The transverse-field Ising model on a 7-site fragment of the face-centred cubic lattice, at Γ = 4

With Pauli matrices on 7 sites, H = C − Γ Σ Xᵢ and C = Σ J ZᵢZⱼ over 10 bonds:
J = 1 on 1–2, 1–5, 2–3, 2–4, 2–6, 2–7, 3–7, 4–6, 4–7, 6–7
Bound the lowest energy E₀.

Bounds are rounded outwards (lower ones down, upper ones up), and the values g(b) are rounded down before they are summed. Errors come from the printed bounds.

C is least, −6, in 2 configurations, such as {1,3,4,6} down, which frustrates 2–7, 4–6. So −6 − 7×4 = −34 ≤ E₀ ≤ −28, the energy with every X = 1. Give each site half of its bonds' energy, of size at most ½Σ|J|. Xᵢ anticommutes with that, so E₀ ≥ −√(4² + 0.5²) − 2×√(4² + 1²) − 2×√(4² + 1.5²) − √(4² + 2²) − √(4² + 2.5²) ≥ −30.011.

No off-diagonal element is positive, so E₀ ≥ min Hψ/ψ over configurations, for any ψ > 0 (Barta). Take ψ = r^(C/2) with r = 0.893. If flipping site i raises C by 2bᵢ, then Hψ/ψ = Σ g(bᵢ) with g(b) = −b/2 − 4×0.893ᵇ, which is at least −4.772 at b = 5, −4.544 at 4, −4.349 at 3, −4.19 at 2, −4.072 at 1, −4 at 0, −3.98 at −1, −4.016 at −2, −4.118 at −3, −4.291 at −4, −4.544 at −5. The worst configuration at each value of C:
C | configurations | down spins of the worst | Hψ/ψ
−6 | 2 | {1,3,4,6} | g(3) + 3g(2) + 3g(1) ≥ −29.135
−4 | 16 | {1,3,4} | g(3) + 2g(2) + 2g(1) + g(0) + g(−1) ≥ −28.853
−2 | 36 | {2,5} | g(5) + g(2) + g(1) + g(0) + 2g(−1) + g(−2) ≥ −29.01
0 | 36 | {2} | g(5) + 2g(0) + 3g(−1) + g(−2) ≥ −28.728
2 | 20 | {1,3} | 2g(2) + g(1) + g(−1) + g(−2) + 2g(−3) ≥ −28.684
4 | 8 | {3,5} | g(2) + g(1) + g(0) + g(−2) + 3g(−3) ≥ −28.632
6 | 4 | {1} | g(2) + g(1) + g(−2) + 3g(−3) + g(−4) ≥ −28.923
8 | 4 | {5} | g(1) + g(0) + g(−2) + 2g(−3) + g(−4) + g(−5) ≥ −29.159
10 | 2 | {} | g(−1) + 2g(−2) + 2g(−3) + g(−4) + g(−5) ≥ −29.083
So Barta's bound is E₀ ≥ −29.159.

The eigenvector certifies −28.53529 ≤ E₀ ≤ −28.53528. It has mean X ≈ 0.98, and weight ≈ 0.032 on the 2 minima of C. Optimized Barta and Rayleigh bounds, with sizes counted after symmetry, and errors from that upper end relative to the 0.53528 that it gains below −28:
  log ψ ∝ C (1 parameter): −29.140 (113%) and −28.5316 (0.69%)
  a weight per bond (8 parameters): −28.806 (51%) and −28.5333 (0.37%)
  + ZᵢZⱼ at distance 2 (13 parameters): −28.569 (6.3%) and −28.53525 (<0.01%)
  + all ZᵢZⱼ (16 parameters): −28.562 (5.0%) and −28.53525 (<0.01%)
  + any function of each bᵢ (22 parameters): −28.5376 (0.43%) and −28.53528 (<0.01%)
Minimizing ⟨H⟩ subject only to ⟨O†O⟩ ≥ 0 needs no enumeration. It gives −28.5420 (1.3%; 54 moments) with O spanned by 1 and single Paulis, −28.5420 (1.3%; 102 moments) with bond ZZ too and −28.53529 (<0.01%; 448 moments, 0.1 s) with all bond strings.

The two simple lower bounds at other fields, each retuned, with wC shared out among the sites and the rest bounded by C's minimum:
Γ | w | anticommutation ≥ | r | Barta ≥ | E₀ ≤
0.25 | 0.1 | −7.46 | 0.522 | −6.64 | −6.15
1 | 0.45 | −11.79 | 0.718 | −10.08 | −8.72
3 | 1 | −23.59 | 0.865 | −22.47 | −21.68
10 | 1 | −70.85 | 0.953 | −70.50 | −70.23